The Hartree–Fock weight in H₂BNC, from energy moments

H₂BNC is planar (yz), with B–N–C in that order along the twofold axis z. It has B–H = 1.20 Å, B–N = 1.43 Å, N–C = 1.18 Å and ∠HBN = 119°. Ĥ is the Coulomb Hamiltonian of 8 electrons (12 more are frozen) in 9 orbitals: 1b₂² 1b₁² 7a₁² 2b₂² of Hartree–Fock (RHF) in cc-pVDZ, and the lowest 5 of the 7 virtual combinations closest to the STO-3G space. Its rounded integrals define a finite-basis problem, not the continuum one. Energies are in mEh, with totals counted from E(RHF) = −118.157 Eh. The Fock levels are 1b₂ −584, 1b₁ −530 (69% on N), 7a₁ −493 (92% on C), 2b₂ −463 (33% on N), 2b₁ 136 (68% on B), 3b₂ 274 (66% on C), 3b₁ 359 (44% on C), 8a₁ 574 (53% on B) and 9a₁ 623 (56% on B). Percentages are uncertified weights of orbitals on sets of like atoms and, below, of vectors in excitations i → a of the RHF determinant (only the largest are listed).

ψ is the lowest of 1386 ¹A₁ states (in C₂v), with energy E₀. Bound w = |⟨Φ|ψ⟩|², for the RHF determinant Φ, from its Lanczos coefficients a_k (diagonal) and b_k, which encode its energy moments, and a sharp floor under the second level. Bounds are rounded outwards. Widths are taken from the printed bounds; other table entries, intermediate steps and diagnostics use unrounded values.

As exceptions, (V/D)², the share of the variance and the share of the slack come from the printed numbers.

The second ¹A₁ level (60% 1b₁ → 2b₁), rounded down, is β = 279. A verified Cholesky factorization of Ĥ − β plus a rank-one term proves that only ψ lies below it (this step needs the whole matrix, and is not timed below). So w is Φ's whole weight below 279. These are the heaviest excitations in ψ, each with the norm V and mean energy D of its part of ĤΦ, and the first-order weight (V/D)² (all uncertified):
excitation | coupling V | energy D | (V/D)² | weight in ψ
1b₁ 2b₂ → 3b₂ 3b₁ | 113 | 1170 | 0.0093 | 0.0061
1b₂ 1b₁ → 3b₂ 3b₁ | 112 | 1290 | 0.0075 | 0.0055
1b₁² → 3b₁² | 101 | 1150 | 0.0077 | 0.0051
1b₂ 2b₂ → 3b₂² | 82 | 1364 | 0.0036 | 0.0048
2b₂² → 3b₂² | 77 | 1074 | 0.0051 | 0.0046

Their V² make up 57% of the variance, b₁² = 291.31². With a₁ = 0, Cantelli's inequality gives w ≥ 279²/(279² + 291.31²) ≈ 0.478. Next, a₂ = 1389.89, so the Ritz values are 694.945 ∓ √(694.945² + 291.31²) = −58.59 and 1448.48. As E₀ is below the first, averaging (Ĥ − 1448.48)² in Φ gives w ≤ (291.31² + 1448.48²)/1507.07² ≈ 0.962 (Gauss). For the other side, the pivots of the Lanczos matrix minus β start from d₁ = −279, with d₂ = 1389.89 − 279 + 291.31²/279 = 1415.1. Closing the chain with a* = β + b₂²/d₂ = 279 + 605.04²/1415.1 = 537.7 makes β an eigenvalue, with the levels −93.9, 279 and 1742.5 (Gauss–Radau) and the lowest eigenvector (1, −0.3222, 0.3087). No spectrum with these moments has less weight below β (Chebyshev–Markov–Stieltjes), so w ≥ 1/(1 + 0.3222² + 0.3087²) ≈ 0.833.

Repeating this for 10 steps (8 ms to find a_k and b_k), the lowest levels also enclose E₀ (Lehmann, Ritz). The last column uses the uncertified w = 0.94321:
k | a_k | b_k | d_k | a* | E₀ ≥ | E₀ ≤ | w ≥ | w ≤ | width/(1 − w)
1 | 0 | 291 | −279 | −25 | −304.2 | 0 | 0.478 | 1 | 9.2
2 | 1390 | 605 | 1415 | 538 | −93.9 | −58.5 | 0.833 | 0.962 | 2.3
3 | 2334 | 888 | 1796 | 718 | −70.8 | −65.1 | 0.922 | 0.950 | 0.49
4 | 2007 | 1009 | 1289 | 1068 | −68.1 | −66.5 | 0.9363 | 0.9455 | 0.16
5 | 3144 | 1396 | 2076 | 1218 | −67.30 | −66.86 | 0.9411 | 0.9442 | 0.055
6 | 2813 | 1268 | 1596 | 1287 | −67.11 | −66.97 | 0.9424 | 0.9436 | 0.021
7 | 3579 | 1910 | 2292 | 1871 | −67.053 | −66.999 | 0.94291 | 0.94340 | 0.0086
8 | 4378 | 2193 | 2507 | 2198 | −67.034 | −67.010 | 0.94309 | 0.94332 | 0.0041
9 | 4832 | 2649 | 2634 | 2944 | −67.027 | −67.015 | 0.94315 | 0.94328 | 0.0023
10 | 5374 | 2390 | 2430 | 2629 | −67.0241 | −67.0188 | 0.943183 | 0.943247 | 0.0011

At k = 3, 76% of the slack is in the lower bound, whose spectrum puts 0.036 at 279. The true second level has 0.00052, and the heaviest excited levels have 0.0034 at 581 (36% 7a₁ → 8a₁), 0.0032 at 603 (44% 7a₁² → 2b₁²) and 0.0041 at 1214 (12% 1b₂ 7a₁ 2b₂ → 2b₁² 8a₁), uncertified. Lowering β to 106 or 2 would leave w ≥ 0.867 or 0.616. Knowing E₀ = −67.02 would give Eckart's w ≥ 279/346.02 ≈ 0.806, and Gordon's w ≤ 1/(1 + (67.02/291.31)²) ≈ 0.950, and then [0.927, 0.946] at k = 2, [0.9402, 0.9437] at k = 3 and [0.94247, 0.94337] at k = 4.

Varying N–C, with new orbitals each time:
N–C | b₁ | a₂ | b₂ | β | w ≥ (Cantelli) | w at k = 2 | w later | heaviest excitation
1.00 Å | 282 | 1593 | 534 | 388 | 0.653 | [0.918, 0.972] | [0.9611, 0.9641] at k = 4 | 0.63% 1b₂ 1b₁ → 3b₂ 3b₁
1.18 Å | 291 | 1390 | 605 | 279 | 0.478 | [0.833, 0.962] | [0.9411, 0.9442] at k = 5 | 0.61% 1b₁ 2b₂ → 3b₂ 3b₁
1.40 Å | 314 | 1310 | 709 | 149 | 0.183 | [0.606, 0.951] | [0.9055, 0.9092] at k = 7 | 1.4% 1b₁ 2b₂ → 2b₁ 3b₂
1.60 Å | 342 | 1252 | 758 | 51 | 0.021 | [0.300, 0.939] | [0.8506, 0.8552] at k = 10 | 3.2% 2b₂² → 3b₂²
1.90 Å | 272 | 1015 | 622 | −38 | none | [0.018, 0.941] | [0.5346, 0.5387] at k = 16 | 12% 1b₁ 2b₂ → 3b₂ 2b₁

So w falls at each step from 1.00 Å to 1.90 Å.